Density-matrix bounds for HCS as S–C–H bends, (7e, 7o)

The model geometry is Cs, with these bond lengths in Å: C–S 1.56; C–H 1.10. Angle: H–C–S 133°. From there the angle S–C–H is set to θ = 90°, 105°, 120°, 135°, 150°, 165° and 180°. At each point H is the Coulomb Hamiltonian of 7 electrons in the 7 natural orbitals of a ²A′ CASSCF/cc-pVDZ solution, with 8 inner orbitals (6 a′, 2 a″) kept full. This finite model is defined by its integrals in double precision, and its lower bounds say nothing about the continuum.

Orbitals at 135° (Cs labels; main atomic weights; outer means beyond the valence shells):
1 (a′): in-plane π(C–S); S 3p 61%, C 2p 18%
2 (a′): σ(C–S); S 3p 51%, C 2s 26%
3 (a′): σ(C–H); C 2p 48%, H 1s 34%
4 (a′): in-plane π*(C–S); C 2p 56%, S 3p 30%
5 (a′): σ*(C–S); S 3p 38%, C 2s 22%, C 2p 19%
6 (a′): σ*(C–H); H 1s 52%, C 2p 33%
7 (a″): partly outer

E(θ) is H's lowest doublet eigenvalue, in millihartree (mEh) from −435.897 hartree. The correlation energy will mean its depth below Φ, the high-spin determinant of these orbitals with most weight in that state. How do the lower bounds hold up along this path, and what do they prove about its shape?

Energy bounds are rounded outwards (lower ones down, upper ones up). The gaps and percentages that follow come from the printed numbers.

⟨H⟩ is linear in the one- and two-electron density matrices (the moments), so its minimum under conditions that every state obeys is a lower bound, here certified in interval arithmetic. The minimizing moments are called the optimum. With annihilators a, occupations n = a†a and their total N, ⟨B†B⟩ ≥ 0 for any linear combination B of monomials aa (D), a†a† (Q) or a†a (G). For aaa (T1) or a†aa (T2), the three-electron terms cancel in ⟨B†B + BB†⟩ ≥ 0. With S_z = S = 1/2, the sum rules are ⟨X(N↑ − 4)⟩ = ⟨X(N↓ − 3)⟩ = ⟨XS₊⟩ = 0 for X = 1 or a†a.

Full CI gives the trial state Ψ (²A′), which is numerically exact, so the gaps below are the lower bounds' own slack.
θ | natural occupations | weight of Φ | correlation energy | E ≤
90° | 1.99 1.98 1.96 1.01 0.03 0.03 0.02 | 0.96 | 55.3 | −18.076
105° | 1.98 1.98 1.97 1.01 0.02 0.02 0.02 | 0.96 | 53.5 | −34.807
120° | 1.99 1.98 1.97 1.01 0.02 0.02 0.01 | 0.97 | 48.8 | −44.137
135° | 1.99 1.98 1.97 1.01 0.02 0.02 0.01 | 0.97 | 47.4 | −47.009
150° | 1.99 1.98 1.97 1.01 0.02 0.02 0.01 | 0.97 | 47.0 | −42.845
165° | 1.99 1.98 1.97 1.01 0.02 0.02 0.01 | 0.97 | 47.4 | −35.808
180° | 1.99 1.98 1.97 1.01 0.02 0.02 0.01 | 0.97 | 47.7 | −32.191

Lower bounds, with each gap as a share of the correlation energy:
θ | DQ | DQG | DQG+T1 | DQG+T1+T2
90° | −210.6 (348%) | −25.81 (14%) | −20.040 (3.6%) | −18.205 (0.23%)
105° | −200.3 (309%) | −42.34 (14%) | −36.791 (3.7%) | −34.934 (0.24%)
120° | −161.8 (241%) | −50.48 (13%) | −45.965 (3.7%) | −44.233 (0.20%)
135° | −158.0 (234%) | −53.03 (13%) | −48.721 (3.6%) | −47.100 (0.19%)
150° | −150.8 (230%) | −48.65 (12%) | −44.435 (3.4%) | −42.935 (0.19%)
165° | −141.0 (222%) | −41.41 (12%) | −37.241 (3.0%) | −35.892 (0.18%)
180° | −135.3 (216%) | −37.76 (12%) | −33.537 (2.8%) | −32.269 (0.16%)
mean seconds | 0.5 | 0.8 | 1.4 | 10

Next is the DQG optimum, uncertified. An eigenvalue is the least value of a condition's mean square over B with coefficients of norm 1 (– if above −10⁻⁵).
θ | DQG gap | largest difference from Ψ's occupations | T1 eigenvalue | T2 eigenvalue | gap closed by T1
90° | 7.734 | 0.010 | −0.0068 | −0.0099 | 75%
105° | 7.533 | 0.010 | −0.0065 | −0.0097 | 74%
120° | 6.343 | 0.0057 | −0.0042 | −0.0073 | 71%
135° | 6.021 | 0.0060 | −0.0042 | −0.0072 | 72%
150° | 5.805 | 0.0059 | −0.0045 | −0.0077 | 73%
165° | 5.602 | 0.0058 | −0.0050 | −0.0083 | 74%
180° | 5.569 | 0.0061 | −0.0056 | −0.0090 | 76%

At 90°, where the DQG gap is largest in mEh, Ψ has the leading weights |2221000⟩ 0.959, |2201200⟩ 0.0086, |2112010⟩ 0.0040 (digits are occupations of that point's natural orbitals, in order). The DQG optimum violates T2, for example on orbitals 2 [σ(C–H)], 5 [π*(C–S)] and 6 [σ*(C–S, C–H)]. Take B₁ = a†₆↑a₅↑a₂↓ and B₂ = a†₅↓a₆↓a₂↓ (braces are anticommutators).
rounded mean of | Ψ | DQG
{B₁†, B₁} = n₂↓n₅↑(1−n₆↑) + (1−n₂↓)(1−n₅↑)n₆↑ = n₆↑ + n₂↓n₅↑ − n₂↓n₆↑ − n₅↑n₆↑ | 0.0186 | 0.0184
{B₂†, B₂} = n₂↓(1−n₅↓)n₆↓ + (1−n₂↓)n₅↓(1−n₆↓) | 0.0042 | 0.0014
{B₁†, B₂} = [n₂↓ + (1−n₂↓)]a†₅↑a†₅↓a₆↓a₆↑ = a†₅↑a†₅↓a₆↓a₆↑ | 0.0044 | 0.0084
In the last column the cross term's size exceeds the Cauchy–Schwarz limit √(0.0184×0.0014) = 0.0051. For B = B₁ − 2B₂, ⟨B†B + BB†⟩ = 0.0184 + 4×0.0014 − 4×0.0084 = −0.0096, against 0.0178 in Ψ. Alone, this 2×2 block gives E ≥ −25.77, closing 0.5% of the gap.

That optimum also violates T1, for example on orbitals 2 [σ(C–H)], 3 [mixed], 4 [in-plane π*(C–S)], 5 [π*(C–S)] and 6 [σ*(C–S, C–H)]. Take B₁ = a₆↑a₅↓a₂↓ and B₂ = a₅↓a₄↓a₃↑.
rounded mean of | Ψ | DQG
{B₁†, B₁} = n₂↓n₅↓n₆↑ + (1−n₂↓)(1−n₅↓)(1−n₆↑) = 1 − n₂↓ − n₅↓ − n₆↑ + n₂↓n₅↓ + n₂↓n₆↑ + n₅↓n₆↑ | 0.0076 | 0.0060
{B₂†, B₂} = n₃↑n₄↓n₅↓ + (1−n₃↑)(1−n₄↓)(1−n₅↓) | 0.0032 | 0.0013
{B₁†, B₂} = −[n₅↓ + (1−n₅↓)]a†₂↓a†₆↑a₄↓a₃↑ = −a†₂↓a†₆↑a₄↓a₃↑ | −0.0025 | −0.0042
In the last column the cross term's size exceeds the Cauchy–Schwarz limit √(0.0060×0.0013) = 0.0028. For B = B₁ + 2B₂, ⟨B†B + BB†⟩ = 0.0060 + 4×0.0013 − 4×0.0042 = −0.0056, against 0.0104 in Ψ. Alone, this 2×2 block gives E ≥ −25.79, closing 0.3% of the gap.

At 135°, Ψ has the leading weights |2221000⟩ 0.971, |2201020⟩ 0.0051, |1122100⟩ 0.0035. The DQG optimum violates T1, for example on orbitals 1 [in-plane π(C–S)], 2 [σ(C–S)], 4 [in-plane π*(C–S)] and 5 [σ*(C–S)]. Take B₁ = a₅↓a₂↓a₁↓ and B₂ = a₄↓a₂↓a₁↓.
rounded mean of | Ψ | DQG
{B₁†, B₁} = n₁↓n₂↓n₅↓ + (1−n₁↓)(1−n₂↓)(1−n₅↓) = 1 − n₁↓ − n₂↓ − n₅↓ + n₁↓n₂↓ + n₁↓n₅↓ + n₂↓n₅↓ | 0.0013 | 0.0001
{B₂†, B₂} = n₁↓n₂↓n₄↓ + (1−n₁↓)(1−n₂↓)(1−n₄↓) | 0.0010 | 0.0000
{B₁†, B₂} = [n₁↓n₂↓ − (1−n₁↓)(1−n₂↓)]a†₅↓a₄↓ = −(1 − n₁↓ − n₂↓)a†₅↓a₄↓ | 0.0004 | 0.0008
In the last column B₂ has a mean square of about zero, which by Cauchy–Schwarz leaves no room for such a cross term. For B = B₁ − B₂, ⟨B†B + BB†⟩ = 0.0001 + 0.0000 − 2×0.0008 = −0.0015, against 0.0015 in Ψ. Alone, this 2×2 block gains next to nothing.

That optimum also violates T2, for example on orbitals 1 [in-plane π(C–S)], 3 [σ(C–H)], 4 [in-plane π*(C–S)] and 6 [σ*(C–H)]. Take B₁ = a†₄↓a₄↑a₃↑ and B₂ = a†₁↓a₆↑a₃↑.
rounded mean of | Ψ | DQG
{B₁†, B₁} = n₃↑n₄↑(1−n₄↓) + (1−n₃↑)(1−n₄↑)n₄↓ = n₄↓ + n₃↑n₄↑ − n₃↑n₄↓ − n₄↑n₄↓ | 0.9785 | 0.9793
{B₂†, B₂} = (1−n₁↓)n₃↑n₆↑ + n₁↓(1−n₃↑)(1−n₆↑) | 0.0040 | 0.0000
{B₁†, B₂} = −[n₃↑ + (1−n₃↑)]a†₁↓a†₄↑a₆↑a₄↓ = −a†₁↓a†₄↑a₆↑a₄↓ | −0.0178 | −0.0256
In the last column B₂ has a mean square of about zero, which by Cauchy–Schwarz leaves no room for such a cross term. For B = B₁ + 24B₂, ⟨B†B + BB†⟩ = 0.9793 + 576×0.0000 − 48×0.0256 = −0.2495, against 2.4281 in Ψ. Alone, this 2×2 block gains next to nothing.

At 180°, Ψ has the leading weights |2221000⟩ 0.970, |1122100⟩ 0.0049, |2121100⟩ 0.0025. The DQG optimum violates T1, for example on orbitals 1 [π(C–S)] and 4 [π*(C–S)]. For B = a₄↓a₄↑a₁↓, {B†, B} = n₁↓n₄↑n₄↓ + (1−n₁↓)(1−n₄↑)(1−n₄↓) = 1 − n₁↓ − n₄↑ − n₄↓ + n₁↓n₄↑ + n₁↓n₄↓ + n₄↑n₄↓ has the mean 0.0007 in Ψ, but −0.0014 in that optimum. Alone, this inequality gives E ≥ −37.72, closing 0.7% of the gap.

One point's lower bound and another's upper bound enclose E(180°) − E(135°), which the trial energies put at 14.818.
conditions | at least | at most | width over that
DQG | −37.76 − (−47.009) = 9.249 | −32.191 − (−53.03) = 20.839 | 78%
DQG+T1 | −33.537 − (−47.009) = 13.472 | −32.191 − (−48.721) = 16.53 | 21%
DQG+T1+T2 | −32.269 − (−47.009) = 14.74 | −32.191 − (−47.100) = 14.909 | 1.1%
DQG+T1 proves that 135° is the lowest of these points in this orbital space, whereas DQG cannot rule out 120° or 150°.